A strict-correlation bound on the ground state of four electrons hopping on 10 sites of a square lattice

A finite lattice model has four spin-polarized electrons, at most one per site. The sites are A (3,0), B (1,1), C (2,1), D (3,1), E (0,2), F (1,2), G (2,2), H (3,2), J (0,3), K (1,3):

        A
    B C D
  E F G H
  J K

The Coulomb pair energy 36/r is rounded to w = 36, 25, 18, 16, 13, 12, 11, 10, 8 at squared distances r² = 1, 2, 4, 5, 8, 9, 10, 13, 18. A neutralizing background, −(2/5)Σ_j w_ij, gives the rounded site energies v = A −61, B −82, C −91, D −80, E −76, F −96, G −93, H −75, J −68, K −78. With n_i counting the particles on site i, the Hamiltonian is Ĥ = T + Σ v_i n_i + W, where W is the total repulsion and T hops with amplitude −t = −3 along the bonds AD, BC, BF, CD, CG, DH, EF, EJ, FG, FK, GH, JK. E₀ is its lowest eigenvalue.

Bounds are rounded outwards (lower ones down, upper ones up). Gaps come from the printed numbers.

The pair energies are
   B  C  D  E  F  G  H  J  K
A 16 25 36 10 13 16 18  8 10
B    36 18 25 36 25 16 16 18
C       36 16 25 36 25 13 16
D          11 16 25 36 10 13
E             36 18 12 36 25
F                36 18 25 36
G                   36 16 25
H                      11 16
J                         36

Upper bounds. Without hopping, a best configuration (list of occupied sites) is BDGJ, with repulsion 18 + 25 + 16 + 25 + 10 + 16 = 110 and site energy −323, so E₀ ≤ −213. A trial vector from diagonalizing 210 states gives E₀ ≤ −221.64, with ⟨n⟩ = A 0.15, B 0.75, C 0.10, D 0.76, E 0.14, F 0.27, G 0.81, H 0.15, J 0.72, K 0.14 (rounding makes them total 3.99). Gaps are relative to the 8.64 that hopping gains.

Lower bounds. For any potential u, Ĥ = (T + Σ (v_i + u_i) n_i) + (W − Σ u_i n_i). The first part describes free fermions, and is at least the sum of its lowest filled levels, which are rounded down here. The second is classical, and is at least its minimum over the 210 configurations.
1. Take u = 0. The filled levels sum to −99.49 − 94.21 − 89.98 − 81.57 = −365.25. The classical minimum is 85, at ABHJ. So E₀ ≥ −280.25 (gap 678%).
2. Take u = −v, which leaves bare hopping. The filled levels sum to −7.97 − 5.73 − 3.00 − 1.68 = −18.38. The classical minimum is 110 − 323 = −213, at BDGJ (tied with CFHJ). So E₀ ≥ −231.38 (gap 113%).
3. Take the mean field of the trial occupations, Σ_{j≠i} w_ij ⟨n_j⟩, rounded and shifted: u = (16, 16, 58, 9, 32, 50, 22, 36, 0, 34). The filled levels sum to −72.40 − 71.37 − 68.76 − 66.62 = −279.15. The classical minimum is 110 − 160 = −50, at CEHK. So E₀ ≥ −329.15 (gap 1244%).
4. Maximize over u, which is Kohn–Sham theory with the strictly correlated functional, and round: u = (2.5, 19, 27, 16.5, 12, 33, 28.5, 11, 0, 14). The filled levels sum to −72.10 − 70.60 − 66.93 − 65.35 = −274.98. The classical minimum is 110 − 64 = 46, at ABGK (tied with BDEG, BDGJ, BDGK, CEHK, CFHJ and DEGK). So E₀ ≥ −228.98 (gap 85%).

Before u is rounded, mixtures of the free ground states and of the classical minima share one density, A 0.05, B 0.42, C 0.51, D 0.44, E 0.18, F 0.45, G 0.49, H 0.51, J 0.75, K 0.18 (uncertified; rounding makes them total 3.98). The determinant of the filled levels is itself a trial state, with energy at most −214.4. The gap of 7.34 has two sources: the trial vector lies 4.02 above step 4's sum of levels and 3.32 above its classical minimum. Eight of the vector's likeliest configurations are
configuration | repulsion W | Σu | W − Σu above its minimum | probability
BDGJ | 18 + 25 + 16 + 25 + 10 + 16 = 110 | 64 | 0 | 0.371
DFGJ | 16 + 25 + 10 + 36 + 25 + 16 = 128 | 78 | 4 | 0.084
BDEG | 18 + 25 + 25 + 11 + 25 + 18 = 122 | 76 | 0 | 0.081
BDGK | 18 + 25 + 18 + 25 + 13 + 25 = 124 | 78 | 0 | 0.080
ABGJ | 16 + 16 + 8 + 25 + 16 + 16 = 97 | 50 | 1 | 0.060
CFHJ | 25 + 25 + 13 + 18 + 25 + 11 = 117 | 71 | 0 | 0.038
BDFJ | 18 + 36 + 16 + 16 + 10 + 25 = 121 | 68.5 | 6.5 | 0.030
DFHJ | 16 + 36 + 10 + 18 + 25 + 11 = 116 | 60.5 | 9.5 | 0.019

Changing the hopping, with u optimized anew and each gap relative to that hopping's gain:
t | E₀ ≥, with u = 0 | E₀ ≥, best u | E₀ ≤ | gap
1 | −277.3 | −217.91 | −214.24 | 296%
2 | −278.2 | −223.36 | −217.39 | 136%
3 | −280.3 | −228.98 | −221.64 | 85%
8 | −300.5 | −258.31 | −248.61 | 27%
20 | −366.8 | −330.67 | −320.11 | 9.9%
80 | −728.9 | −697.30 | −686.17 | 2.4%